Temple and Schur bounds for V₄ as a triangle with a dangling site

Site 1 is V⁴⁺ (s = 1/2); sites 2, 3, 4 are V³⁺ (s = 1). H = Σ J Sᵢ·Sⱼ over 4 bonds (model values, cm⁻¹):
J = 40 on 1–2, 1–3
J = 20 on 2–3
J = −10 on 3–4
Bound E(S), the lowest energy of total spin S, and find the ground state's spin.

Bounds are rounded outwards (lower ones down, upper ones up), and the squared elements w and the terms of Schur's sum are rounded up. Errors and differences come from the printed numbers.

With S(…) summing spins, H is H₀ = 20 S₂·S₃ + 40 S₁·S(2,3) plus V = −10 S₃·S₄. If S(2,3) and S(1,2,3) have spins a and b, H₀ has Kambe's levels ε = −10 a(a+1) + 20 b(b+1) − 55. Also −10 S₃·S₄ ≥ −10×1×1 = −10.

By Weyl, a sector's nth level is at least its nth ε − 10; ρ is this bound for n = 2. Its first Kambe state has ⟨H⟩ = η ≥ E, where each bond of V adds J × projection factors × the dot product of the groups it joins. V's squared elements w to other states follow from 6j symbols, and only nonzero ones are listed. Temple gives E ≥ η − Σw/(ρ − η) if η < ρ. The Schur complement gives E ≥ L if L < ρ and Σ w/(ε − 10 − L) ≤ η − L.

S = 3/2, 5 multiplets: (a, b) = (1, 1/2) at ε = −60, (0, 1/2) at −40, (2, 3/2) at −40, (1, 3/2) at 0, …
  η = −60 − 10×(2/3)×(1/2) = −190/3, between −63.334 and −63.333, and ρ = −50.
  To (0, 1/2) at −40: w = 10²×2/9 < 22.23
  To (2, 3/2) at −40: w = 10²×25/36 < 69.45
  To (1, 3/2) at 0: w = 10²×5/36 < 13.89
  Temple: E ≥ −63.334 − 105.57/13.333 ≥ −71.26, worse than Weyl's −70.
  Schur: L = −68.53 works, as 22.23/18.53 + 69.45/18.53 + 13.89/58.53 ≤ 1.2 + 3.748 + 0.238 = 5.186 ≤ 5.196.

S = 1/2, 4 multiplets: (a, b) = (1, 1/2) at ε = −60, (0, 1/2) at −40, (2, 3/2) at −40, (1, 3/2) at 0.
  η = −60 − 10×(2/3)×(−1) = −160/3, between −53.334 and −53.333, and ρ = −50.
  To (0, 1/2) at −40: w = 10²×8/9 < 88.89
  To (2, 3/2) at −40: w = 10²×5/18 < 27.78
  To (1, 3/2) at 0: w = 10²×1/18 < 5.556
  Temple: E ≥ −53.334 − 122.226/3.333 ≥ −90.01, worse than Weyl's −70.
  Schur: L = −62.66 works, as 88.89/12.66 + 27.78/12.66 + 5.556/52.66 ≤ 7.022 + 2.195 + 0.106 = 9.323 ≤ 9.326.

Diagonalization certifies −66.4014 ≤ E(3/2) ≤ −66.4013. Errors from that upper end, relative to η − E ≈ −63.333 + 66.4013 = 3.0683, with Schur and Ritz keeping the lowest Kambe states exactly:
  Weyl: ≥ −70 (117%)
  Temple: ≥ −71.26 (158%)
  1 state: ≥ −68.53 (69%), ≤ −63.333 (100%)
  3 states: ≥ −66.418 (0.54%), ≤ −66.325 (2.5%)
  4 states: ≥ −66.4028 (0.049%), ≤ −66.3947 (0.22%)
Second-order perturbation theory, −63.333 − 22.23/20 − 69.45/20 − 13.89/60 ≈ −68.15, is too low by 57% of η − E.

For other spins Weyl gives E(5/2) ≥ −50 from (2, 3/2), E(7/2) ≥ 50 from (2, 5/2). So S = 3/2 is lowest, by between −62.66 + 66.4013 = 3.7413 and −53.333 + 66.4014 = 13.0684 cm⁻¹.